Two-sided bounds for a Dirac particle in a charge screened by an exponential cloud

In the continuum in three dimensions (ħ = c = 1, unit mass), the radial Dirac equations are G′ + κG/r = (1 + E − V)F and F′ − κF/r = (1 − E + V)G, with V = −0.95(1/r + 0.05)e^(−0.1r). The less singular solution is taken at r = 0. Bound the lowest level above −1 for κ = −3 (3d5/2) and κ = 2 (3d3/2). Errors are relative to the binding energy 1 − E.

Bounds are rounded outwards (lower ones down, upper ones up). Errors come from the printed numbers.

Eliminating F shows that Q = ∫[(G′ + κG/r)²/(1 + E − V) + (1 − E + V)G²] dr vanishes on an eigenfunction. Its denominator is positive for E > −1, as V ≤ 0. Completing the square with any guess y(r) for −F/G gives Q ≥ ∫(1 + y²)(L − E)G² dr, where L = V + (1 − y² + y′ − 2κy/r)/(1 + y²). So E ≥ inf L. Since Q falls as E rises, any G with Q < 0 at a trial energy under 1 puts a level below it (Talman's minimax). Averages are taken in G². From a simple start, and with coefficients from convex optimization, each step adds the term that does best and can be rounded and proved in interval arithmetic, with near ties going to the shorter formula. A few of the others, picked by rank, are compared with it, using unrounded and uncertified optima. The tables give L at a few radii, the lower bound's error, and the time to round and prove it. Errors are measured from the middle of a validated node count's interval.

Take κ = −3 (3d5/2). As V ≥ −0.95/r, E ≥ √(1 − (0.95/3)²) ≥ 0.9485 (418%).
1. With y = 0.064 + 0.104e^(−0.02r), y′ + 6y/r = 0.384/r + 0.00208(300/r − 1)e^(−0.02r) and L ≥ 0.98989, tightest at r ≈ 8.4 and 33.
2. Adding r/√(100 + r²) removes 96% of the error. That gain would be 98% as large with r e^(−0.1r) and 70% with 1/(5 + r). With y = 0.0474 + 0.11617e^(−0.02r) + 0.00904r/√(100 + r²), y′ + 6y/r = 0.2844/r + 0.0023234(300/r − 1)e^(−0.02r) + 0.01808(350 + 3r²)/(100 + r²)^(3/2) and L ≥ 0.9900498, tightest at r ≈ 6.3 and 16.
3. Adding r e^(−0.1r) removes 67% of the error. That gain would be 75% as large with e^(−0.2r) and 54% with 1/(50 + r). With y = 0.059 + 0.1037e^(−0.02r) + 0.00336r/√(100 + r²) + 0.000711r e^(−0.1r), y′ + 6y/r = 0.354/r + 0.002074(300/r − 1)e^(−0.02r) + 0.00672(350 + 3r²)/(100 + r²)^(3/2) + 0.0000711(70 − r)e^(−0.1r) and L ≥ 0.9900537, tightest at r ≈ 4.3 and 9.5.
4. Adding r e^(−0.2r) removes 54% of the error. That gain would be 97% as large with r/√(2500 + r²) and 6.9% with 1/(50 + r). With y = 0.0663 + 0.09623e^(−0.02r) − 0.00072r/√(100 + r²) + 0.0012358r e^(−0.1r) − 0.0001692r e^(−0.2r), y′ + 6y/r = 0.3978/r + 0.0019246(300/r − 1)e^(−0.02r) − 0.00144(350 + 3r²)/(100 + r²)^(3/2) + 0.00012358(70 − r)e^(−0.1r) + 0.00003384(r − 35)e^(−0.2r) and L ≥ 0.99005473, tightest at r ≈ 17.
A node count gives 0.990055598 < E < 0.990055599.
step | L(4) | L(7.1) | L(11) | L(17) | L(30) | error | time
1 | 0.99118 | 0.98994 | 0.98996 | 0.99008 | 0.98990 | 1.7% | 0.1 s
2 | 0.9900846 | 0.9900502 | 0.9900502 | 0.9900501 | 0.990171 | 0.058% | 0.2 s
3 | 0.9900541 | 0.9900547 | 0.9900541 | 0.9900552 | 0.9901009 | 0.019% | 0.3 s
4 | 0.99005487 | 0.99005477 | 0.99005476 | 0.99005474 | 0.9900918 | 0.0087% | 0.4 s
G = r³ e^(−0.3r) has ⟨V⟩ = −221616/4117715 ≈ −0.0538201 and ⟨0.3²/(1.99023 − V)⟩ ≈ 0.0440462, whose sum is below −0.00977, so E ≤ 0.99023 (1.8%). G = r^2.61 e^(−0.26r) has ⟨V⟩ ≈ −0.05369001 and ⟨(0.39/r + 0.26)²/(1.990084 − V)⟩ ≈ 0.04377355, whose sum is below −0.009916, so E ≤ 0.990084 (0.29%). The Schrödinger equation gives about 0.990974, rest mass included, which these bounds exclude even without the node count.

Take κ = 2 (3d3/2).
1. With y = −1 + 1.03r/√(25 + r²), y′ − 4y/r = 4/r − 1.03(75 + 4r²)/(25 + r²)^(3/2) and L ≥ 0.9847, tightest at r ≈ 11.
2. Adding r/(0.25 + r²) removes 64% of the error. That gain would be 93% as large with r/(0.5 + r). With y = −0.38 + 0.461r/√(25 + r²) − 1.176r/(0.25 + r²), y′ − 4y/r = 1.52/r − 0.461(75 + 4r²)/(25 + r²)^(3/2) + 4.704(3 + 20r²)/(1 + 4r²)² and L ≥ 0.9867, tightest at r ≈ 9.8.
3. Adding r e^(−0.05r) removes 72% of the error. That gain would be 97% as large with r/(400 + r²). With y = −0.253 + 0.29r/√(25 + r²) − 1.347r/(0.25 + r²) + 0.00739r e^(−0.05r), y′ − 4y/r = 1.012/r − 0.29(75 + 4r²)/(25 + r²)^(3/2) + 5.388(3 + 20r²)/(1 + 4r²)² − 0.0003695(60 + r)e^(−0.05r) and L ≥ 0.9875, tightest at r ≈ 4.6 and 12.
A node count gives 0.9878050 < E < 0.9878051.
step | L(3) | L(6.2) | L(10) | L(16) | L(30) | error | time
1 | 0.9880 | 0.9885 | 0.9849 | 0.9875 | 0.9943 | 25% | 0.1 s
2 | 0.9873 | 0.9880 | 0.9868 | 0.9884 | 0.9905 | 9.1% | 0.3 s
3 | 0.99049 | 0.98766 | 0.98753 | 0.98756 | 0.98915 | 2.5% | 0.4 s
G = r³ e^(−0.33r) has ⟨V⟩ ≈ −0.0625159 and ⟨(5/r − 0.33)²/(1.98822 − V)⟩ ≈ 0.0507330, whose sum is below −0.01178, so E ≤ 0.98822 (3.4%). G = r^2.39 e^(−0.263r) has ⟨V⟩ ≈ −0.06286512 and ⟨(4.39/r − 0.263)²/(1.987818 − V)⟩ ≈ 0.05068246, whose sum is below −0.012182, so E ≤ 0.987818 (0.11%).

Without the node counts, the best bounds above put E(2) − E(−3) between −0.00259 and −0.00223, which fixes the sign of this spin–orbit splitting.